³⁰P in the d5/2–s1/2–d3/2 shell model with a contact force

³⁰P is modelled as seven protons and seven neutrons outside an inert ¹⁶O core, in the finite basis of the orbits 0d5/2, 1s1/2 and 0d3/2 at ε = 0, 0.9 and 5.1 MeV. They interact only through the contact force −C b³ δ(r₁ − r₂), for oscillator orbitals of length b, with C = 50 MeV. Bound the ground-state energy E, the lowest of 69,784 levels.

Bounds are rounded outwards (lower ones down, upper ones up). Gaps come from the printed numbers, and each set of other percentages is rounded to sum to 100%, counting any unlisted rest.

Diagonal elements of the interaction V, in MeV:
d5/2–d5/2, J = 0…5: −2.50, −1.36, −0.57, −0.76, −0.24, −1.19
d5/2–s1/2, J = 2, 3: −0.40, −0.99 (T = 0) and −0.60, 0 (T = 1)
d5/2–d3/2, J = 1…4: −3.00, −1.19, −0.62, −1.19 (T = 0) and 0, −0.29, 0, −0.95 (T = 1)
s1/2–s1/2, J = 0, 1: −2.03, −2.03
s1/2–d3/2, J = 1, 2: −0.99, −0.60 (T = 0) and 0, −0.40 (T = 1)
d3/2–d3/2, J = 0…3: −1.67, −1.00, −0.33, −1.00
Between J = 0 pairs in d5/2, s1/2, d3/2, V ≈ [−2.50, −0.86, −2.04; −0.86, −2.03, −0.70; −2.04, −0.70, −1.67].

Average over all determinants of protons (d5/2)⁶ (s1/2)¹, neutrons (d5/2)⁶ (s1/2)¹. Pair counts times means of the unrounded V, isospin 0 then 1, are 21·(−1.0715) + 45·(−0.5000) for d5/2–d5/2, 6·(−0.7441) + 18·(−0.2480) for d5/2–s1/2 and 0.75·(−2.0338) + 0.25·(−2.0338) for s1/2–s1/2. With Σε = 1.8, this centroid gives E ≤ −54.16.

H is the sum over 91 pairs of V + (ε₁ + ε₂)/13, whose lowest eigenvalues, with their (J, T), are at least −4.379 (0, 1), −4.363 (1, 0), −1.734 (3, 0) and −1.605 (2, 1). So E ≥ 91·(−4.379) ≥ −398.49. By Yang's bound one pair state holds at most 14·12/(2·24) = 7/2 pairs, so filling the multiplets gives E ≥ (21/2)·(−4.379) + (21/2)·(−4.363) + (49/2)·(−1.734) + (91/2)·(−1.605) ≥ −207.31.

Minimizing ⟨H⟩ over two-body density matrices that obey necessary conditions gives a lower bound. Coupled to good angular momentum, the matrix has 63 entries. D, Q and G require ⟨O†O⟩ ≥ 0 for O = aa, a†a† and a†a, and T1 and T2 require ⟨O†O + OO†⟩ ≥ 0 for a†a†a† and a†a†a, in blocks labelled by the rank and isospin of O. Where a row's optimum clearly violates a block not yet imposed, one is named.
conditions | blocks, largest size | E ≥ | gap | violated eigenvalue | time
D | 10, 5 | −398.47 | 6160% | G(1, 0): −7.9 | 30 ms
DQ | 20, 5 | −212.97 | 2787% | G(1, 0): −4.0 | 50 ms
DG | 22, 8 | −65.75 | 111% | Q(3, 0): −0.15 | 80 ms
DQG | 32, 8 | −65.23 | 101% | T2(3/2, 1/2): −0.14 | 90 ms
+T1 | 45, 22 | −64.24 | 83% | T2(5/2, 1/2): −0.073 | 0.2 s
+T2 | 60, 66 | −62.66 | 55% | – | 1 s
From above, Hartree–Fock (0.2 s) gives −55.03 and diagonalization (69,784 states, 7 s) gives −59.66. So −62.66 ≤ E ≤ −59.66 MeV, with the lower bound from the +T2 row, whose own certificate isn't printed. Gaps to that upper bound are shares of 5.50 MeV, the trial state's gain below the centroid.

In the trial state, the DQG certificate's squares make up its gap of 5.57 MeV (G 86%, Q 10%, D 4%). Of its 12 G blocks, these matter most. Listed, from unrounded values, are the lowest eigenvalue at the DQ optimum, the MeV lost if the block is dropped, its squares' value in the trial state, and the main transitions in its leading square.
block | eigenvalue | loss | value | transitions
(1, 0) | −4.00 | 11 | 0.27 | 44% d3/2→d5/2, 24% d3/2→d3/2, 14% s1/2→s1/2
(0, 1) | 1.49 | 10 | 1.58 | 50% d5/2→d5/2, 33% d3/2→d3/2, 17% s1/2→s1/2
(1, 1) | −1.00 | 5.3 | 1.24 | 50% d3/2→d5/2, 22% d5/2→d5/2, 12% s1/2→s1/2
(3, 0) | −4.00 | 2.8 | 0.26 | 52% d3/2→d5/2, 24% d5/2→d5/2, 20% d3/2→d3/2
(2, 0) | −3.50 | 1.8 | 0.41 | 43% d3/2→s1/2, 30% s1/2→d5/2, 19% d5/2→s1/2
(2, 1) | −0.87 | 0.81 | 0.57 | 44% d3/2→d5/2, 17% d3/2→s1/2, 16% s1/2→d5/2
(4, 0) | −3.45 | 0.20 | 0.13 | 82% d3/2→d5/2, 18% d5/2→d3/2
(3, 1) | −1.00 | 0.027 | 0.31 | 25% d5/2→d5/2, 25% d3/2→d5/2, 22% d3/2→d3/2

The orbits' occupations (uncertified), and the number of pairs in the fullest J = 0 isotriplet, with I the total spin:
optimum | d5/2 | s1/2 | d3/2 | pairs | ⟨I²⟩
DQ | 7.53 | 2.47 | 4.00 | 45.45 | −442.0
DQG | 9.65 | 2.73 | 1.62 | 3.55 | 0.1
+T1 | 9.51 | 2.94 | 1.55 | 3.55 | 0.3
+T2 | 9.84 | 3.18 | 0.99 | 3.41 | 1.3
Hartree–Fock | 10.12 | 3.79 | 0.09 | 2.69 | 23.2
diagonalization | 9.77 | 3.49 | 0.75 | 3.28 | 0.0

With ⟨H⟩ ≤ −59.66 added, the last rung proves that the lowest state has, on average, 7.83 to 11.42 nucleons in d5/2, 0.93 to 4.00 in s1/2 and 0.13 to 2.87 in d3/2. So d5/2 holds at least 0.58 fewer than the 12 of simple filling.